A sum of squares for a Heisenberg magnet on a triangular prism

Site i has spin sᵢ and spin vector Sᵢ (ħ = 1). Enclose the lowest eigenvalue E₀ of
  (a) H = 3S₁·S₂ + 3S₁·S₃ + 4S₁·S₄ + 3S₂·S₃ + 4S₂·S₅ + 4S₃·S₆ + 3S₄·S₅ + 3S₄·S₆ + 3S₅·S₆, with all spins 1/2
  (b) H = 3S₁·S₂ + 3S₁·S₃ + S₁·S₄ + 3S₂·S₃ + S₂·S₅ + S₃·S₆ + 3S₄·S₅ + 3S₄·S₆ + 3S₅·S₆, with all spins 1/2

Bounds are rounded outwards (lower ones down, upper ones up). Percentages come from the rounded numbers as printed.

(a) The aim is to write the energy as a constant plus squares A†A, whose means cannot be negative. Write [i j] for 4Sᵢ·Sⱼ. For spins ½, [i j]² = 3 − 2[i j] and [i j][j k] + [j k][i j] = 2[i k]. H is unchanged by the site permutations (1 5 3 4 2 6) and (1 2)(4 5). Average the ground state over the group that these generate, and write ≃ between operators that then have equal means. Let K = 4H ≃ 18[1 2] + 12[1 4], and take
  A₁ = 26 − 2[2 6] + 8[3 6] + 5[4 6] + 5[5 6]
    A₁² = 1030 − 112[2 6] + 288[3 6] + 210[4 6] + 210[5 6] − 32[2 3] − 20[2 4] − 20[2 5] + 80[3 4] + 80[3 5] + 50[4 5] ≃ 1030 + 28[1 5] + 268[1 4] + 438[1 2]
Let W = A₁², and compare it with the energy term by term:
operator | coefficient in W | in 24K
[1 2] | 438 | 432
[1 4] | 268 | 288
[1 5] | 28 | 0
1 | 1030 | 0
So 24K ≃ W − 1030 − 6[1 2] + 20[1 4] − 28[1 5]. As ⟨W⟩ ≥ 0 and each bracket is −3 or 1, 4E₀ ≥ (−1030 − 6 − 60 − 28)/24 = −281/6 ≥ −46.8334.

For an upper bound, take 4a − b − c, where a = (1,4)(2,5)(3,6), b = (1,5)(2,6)(3,4), c = (1,6)(2,4)(3,5) are products of singlets (↑↓ − ↓↑)/√2. Between two of them, Sᵢ·Sⱼ is −3/4 or 3/4 times the overlap if their bonds link i to j in an odd or even number of steps, and otherwise 0. So
  ⟨a|H|a⟩ = (3/4)(−4 − 4 − 4) = −9
  ⟨a|b⟩ = 1/4, ⟨a|H|b⟩ = (3/16)(3 + 3 − 4 + 3 − 4 − 4 + 3 + 3 + 3) = 9/8
  ⟨a|c⟩ = 1/4, ⟨a|H|c⟩ = (3/16)(3 + 3 − 4 + 3 − 4 − 4 + 3 + 3 + 3) = 9/8
  ⟨b|H|b⟩ = (3/4)(0) = 0
  ⟨b|c⟩ = 1/4, ⟨b|H|c⟩ = (3/16)(3 + 3 − 4 + 3 − 4 − 4 + 3 + 3 + 3) = 9/8
  ⟨c|H|c⟩ = (3/4)(0) = 0
and ⟨H⟩ = [16·(−9) − 8·(9/8) − 8·(9/8) + 2·(9/8)]/[16 − 8·(1/4) − 8·(1/4) + 1 + 2·(1/4) + 1] = −639/58 ≤ −11.0172.

Hence −11.7084 ≤ E₀ ≤ −11.0172, a gap of 6.3% of the trial energy's depth below the spectrum's mean (at 0). Numerically (uncertified) E₀ ≈ −11.0208, so the lower bound has over 99% of the slack.

(b) Average as before. Let K = 4H ≃ 18[1 2] + 3[1 4], and take
  A₁ = 7 + [1 4] + 2[4 5] + 2[4 6] + [5 6]
    A₁² = 79 + 12[1 4] + 24[4 5] + 24[4 6] + 20[5 6] + 4[1 5] + 4[1 6] + 2[1 4][5 6] ≃ 79 + 12[1 4] + 68[1 2] + 8[1 5] + 2[1 4][2 3]
  A₂ = [1 4] + [1 5] + [1 6] − [5 6]
    A₂² = 12 − 2[1 4] + 2[4 5] + 2[4 6] − 2[1 4][5 6] − 4[1 5] − 4[1 6] ≃ 12 − 2[1 4] + 4[1 2] − 2[1 4][2 3] − 8[1 5]
Let W = A₁² + A₂²:
operator | in W | in 4K
[1 2] | 68 + 4 = 72 | 72
[1 4] | 12 − 2 = 10 | 12
[1 5] | 8 − 8 = 0 | 0
[1 4][2 3] | 2 − 2 = 0 | 0
1 | 79 + 12 = 91 | 0
So 4K ≃ W − 91 + 2[1 4]. Thus 4E₀ ≥ (−91 − 6)/4 = −97/4 = −24.25.

For an upper bound, take 3a + 3b + 3c + d, where a = (1,2)(3,6)(4,5), b = (1,3)(2,5)(4,6), c = (1,4)(2,3)(5,6), d = (1,4)(2,5)(3,6). So
  ⟨a|H|a⟩ = (3/4)(−3 − 1 − 3) = −21/4
  ⟨a|b⟩ = 1/4, ⟨a|H|b⟩ = (3/16)(−3 − 3 − 1 + 3 − 1 − 1 − 3 − 3 + 3) = −27/16
  ⟨a|c⟩ = 1/4, ⟨a|H|c⟩ = (3/16)(−3 + 3 − 1 − 3 − 1 − 1 − 3 + 3 − 3) = −27/16
  ⟨a|d⟩ = 1/2, ⟨a|H|d⟩ = (3/8)(−3 − 1 − 1 − 1 − 3) = −27/8
  ⟨b|H|b⟩ = (3/4)(−3 − 1 − 3) = −21/4
  ⟨b|c⟩ = 1/4, ⟨b|H|c⟩ = (3/16)(3 − 3 − 1 − 3 − 1 − 1 + 3 − 3 − 3) = −27/16
  ⟨b|d⟩ = 1/2, ⟨b|H|d⟩ = (3/8)(−3 − 1 − 1 − 1 − 3) = −27/8
  ⟨c|H|c⟩ = (3/4)(−1 − 3 − 3) = −21/4
  ⟨c|d⟩ = 1/2, ⟨c|H|d⟩ = (3/8)(−1 − 3 − 1 − 1 − 3) = −27/8
  ⟨d|H|d⟩ = (3/4)(−1 − 1 − 1) = −9/4
and ⟨H⟩ = [9·(−21/4) + 18·(−27/16) + 18·(−27/16) + 6·(−27/8) + 9·(−21/4) + 18·(−27/16) + 6·(−27/8) + 9·(−21/4) + 6·(−27/8) − 9/4]/[9 + 18·(1/4) + 18·(1/4) + 6·(1/2) + 9 + 18·(1/4) + 6·(1/2) + 9 + 6·(1/2) + 1] = −2367/404 ≤ −5.8589.

Hence −6.0625 ≤ E₀ ≤ −5.8589, a gap of 3.5% of the trial energy's depth below the spectrum's mean (at 0). Numerically E₀ ≈ −5.8598, so the lower bound has over 99% of the slack.